Order of two Bloch levels at M in a tetragonal lattice with space group P4/nnc

A particle in the infinite continuum has H = −∇² + V, with

V = 2 C₁ + 1.5 C₂
C₁ = sin x sin z + sin y sin z
C₂ = cos 3x cos y cos z − cos x cos 3y cos z

The coordinates are the phases bᵢ·r of the cell's reciprocal basis, so ∇² = ∂x² + ∂y² + 1.5∂z², with energies in units of ħ²b₁²/2m. Reciprocal vectors G = (h, j, l) have integer entries, and |G|² = h² + j² + 1.5l².

At Bloch vector k = (1/2, 1/2, 0), sector A is odd under (x, y, z) → (−y, −x, z + π), (x + π, y + π, −z) and (−x, −y, −z). Sector B is even under (−y, −x, z + π), and odd under (−y, x + π, −z). Bound their lowest levels, E_A and E_B, and Δ = E_B − E_A.

Bounds are rounded outwards (lower ones down, upper ones up), and each term in a sum's upper bound is rounded up. Percentages and bounds on Δ come from the printed numbers.

Term by term V ≥ −(2×2 + 1.5×2) = −7, and subdividing the cell proves V ≥ v = −4.01.

Sector A has symmetrized waves of kinetic energy 0.5, 2, 2.5, …, of which seven are needed.

function | kinetic energy t | mean square
f₁ = sin(x/2 + y/2) | 0.5 | 1/2
f₂ = cos(x/2 − y/2) sin z | 2 | 1/4
f₃ = cos(3x/2 + y/2) sin z + cos(x/2 + 3y/2) sin z | 4 | 1/2
f₄ = sin(5x/2 + y/2) cos z − sin(x/2 + 5y/2) cos z | 8 | 1/2
f₅ = sin(5x/2 − 3y/2) cos z + sin(3x/2 − 5y/2) cos z | 10 | 1/2
f₆ = sin(7x/2 − y/2) cos z + sin(x/2 − 7y/2) cos z | 14 | 1/2
f₇ = sin(7x/2 + 3y/2) cos z − sin(3x/2 + 7y/2) cos z | 16 | 1/2

C₁f₁ = f₂ − (1/2) f₃
C₂f₁ = −(1/4) f₄ − (1/4) f₅ + (1/4) f₆ + (1/4) f₇
Vf₁ = 2 f₂ − f₃ − 0.375 f₄ − 0.375 f₅ + 0.375 f₆ + 0.375 f₇

So f₁ has energy θ = 0.5, and squared couplings (after normalization) w₂ = 2²/2 = 2, w₃ = 1² = 1, w₄ = 0.375² = 0.140625, w₅ = 0.375² = 0.140625, w₆ = 0.375² = 0.140625 and w₇ = 0.375² = 0.140625. Orthogonal to f₁, H ≥ t + v ≥ 2 − 4.01 = −2.01. By the Schur complement, any E below −2.01 with Σ w/(t + v − E) ≤ θ − E is a lower bound. At E = −2.73 the sum is 2/0.72 + 1/2.72 + 0.140625/6.72 + 0.140625/8.72 + 0.140625/12.72 + 0.140625/14.72 ≤ 2.778 + 0.368 + 0.021 + 0.017 + 0.012 + 0.010 = 3.206, and θ − E = 3.23, so E_A ≥ −2.73. Temple's inequality gives nothing from f₁, since −2.01, the bound on the sector's second level, doesn't exceed θ. V averages 0 in f₂, so f₁ + u f₂ has energy (0.5 + 2 u + u²)/(1 + 0.5 u²), and u = −0.85 gives E_A ≤ −0.35.

Sector B starts at t = 0.5, 2.5, 4, …, of which six are needed.

function | t | mean square
g₁ = cos(x/2 + y/2) + sin(x/2 − y/2) | 0.5 | 1
g₂ = [sin(3x/2 + y/2) − cos(3x/2 − y/2) + sin(x/2 + 3y/2) + cos(x/2 − 3y/2)] sin z | 4 | 1
g₃ = [cos(5x/2 + y/2) − sin(5x/2 − y/2) − cos(x/2 + 5y/2) + sin(x/2 − 5y/2)] cos z | 8 | 1
g₄ = [sin(5x/2 + 3y/2) − cos(5x/2 − 3y/2) + sin(3x/2 + 5y/2) + cos(3x/2 − 5y/2)] cos z | 10 | 1
g₅ = [sin(7x/2 + y/2) + cos(7x/2 − y/2) + sin(x/2 + 7y/2) − cos(x/2 − 7y/2)] cos z | 14 | 1
g₆ = [cos(7x/2 + 3y/2) + sin(7x/2 − 3y/2) − cos(3x/2 + 7y/2) − sin(3x/2 − 7y/2)] cos z | 16 | 1

C₁g₁ = (1/2) g₂
C₂g₁ = (1/4) g₃ − (1/4) g₄ + (1/4) g₅ + (1/4) g₆
Vg₁ = g₂ + 0.375 g₃ − 0.375 g₄ + 0.375 g₅ + 0.375 g₆

Here θ = 0.5, and w₂ = 1² = 1, w₃ = 0.375² = 0.140625, w₄ = 0.375² = 0.140625, w₅ = 0.375² = 0.140625 and w₆ = 0.375² = 0.140625. E must stay below 2.5 − 4.01 = −1.51. At E = −1.52 the sum is 1/1.51 + 0.140625/5.51 + 0.140625/7.51 + 0.140625/11.51 + 0.140625/13.51 ≤ 0.663 + 0.026 + 0.019 + 0.013 + 0.011 = 0.732, and θ − E = 2.02, so E_B ≥ −1.52. Temple fails, as −1.51 ≤ θ. V averages 0 in g₂, so g₁ + u g₂ has energy (0.5 + 2 u + 4 u²)/(1 + u²), and u = −0.27 gives E_B ≤ 0.24.

So far −1.17 ≤ Δ ≤ 2.97, which leaves the order open. Now let P project on a sector's n functions of least kinetic energy, listed above or not. Ritz's upper bound ignores the rest. Schur's lower bound keeps the couplings to them, but lowers V to −4.01 among them. Aronszajn's lowers W = V + 4.01 ≥ 0 to WP(PWP)⁻¹PW, and also bounds the second level, which Temple's inequality needs.

sector | n | Ritz (upper) | Schur | Aronszajn | Temple | (upper − best lower)/splitting | time
A | 1 | 0.50 | −2.73 | −2.26 | no bound | 301% | 5 ms
A | 3 | −0.44 | −1.35 | −1.15 | −4.70 | 77% | 4 ms
A | 7 | −0.66 | −0.92 | −0.87 | −1.21 | 23% | 4 ms
A | 16 | −0.773 | −0.798 | −0.797 | −0.891 | 2.6% | 6 ms
A | 37 | −0.7899 | −0.7922 | −0.7921 | −0.8073 | 0.24% | 11 ms
A | 85 | −0.791771 | −0.791800 | −0.791800 | −0.792193 | 0.0032% | 29 ms
A | 190 | −0.79179687 | −0.79179700 | −0.79179700 | −0.79179995 | 1.4×10⁻⁵% | 0.1 s
B | 1 | 0.50 | −1.52 | −1.52 | no bound | 220% | 4 ms
B | 4 | 0.22 | −0.16 | −0.02 | −1.82 | 26% | 5 ms
B | 10 | 0.170 | 0.101 | 0.105 | −0.115 | 7.1% | 7 ms
B | 23 | 0.134 | 0.121 | 0.121 | 0.052 | 1.4% | 8 ms
B | 54 | 0.12497 | 0.12443 | 0.12443 | 0.11817 | 0.059% | 18 ms
B | 126 | 0.1245083 | 0.1245013 | 0.1245013 | 0.1243500 | 0.00076% | 55 ms

Hence 0.91629817 ≤ Δ ≤ 0.91630530, and A is lower. Among all the levels at this k (uncertified), E_A is shared by bands 1 and 2 and E_B is shared by bands 3 and 4.

First-order perturbation theory gives Δ = 0, missing the splitting. Second order gives 0.5 − 2/1.5 − 1/3.5 − 0.140625/7.5 − 0.140625/9.5 − 0.140625/13.5 − 0.140625/15.5 ≈ −1.1721 for A, which is provably too low, by about 42% of |Δ|. For B it gives 0.5 − 1/3.5 − 0.140625/7.5 − 0.140625/9.5 − 0.140625/13.5 − 0.140625/15.5 ≈ 0.1612, which is provably too high, by about 4.0% of |Δ|.

Against E_A ≈ −0.792, at n = 7 the Ritz value, −0.663, is 0.129 too high and the Schur bound, −0.912, is 0.120 too low. The omitted part of the state has mean kinetic energy 7.8 and mean potential −0.3 (uncertified), where the bound assumes −4.01. Giving every omitted function the least of their kinetic energies, 6.5, makes the Schur bound −1.006, which multiplies its error by 1.8. Using the floor −7 instead makes the Schur bound −1.485, which multiplies its error by 5.8.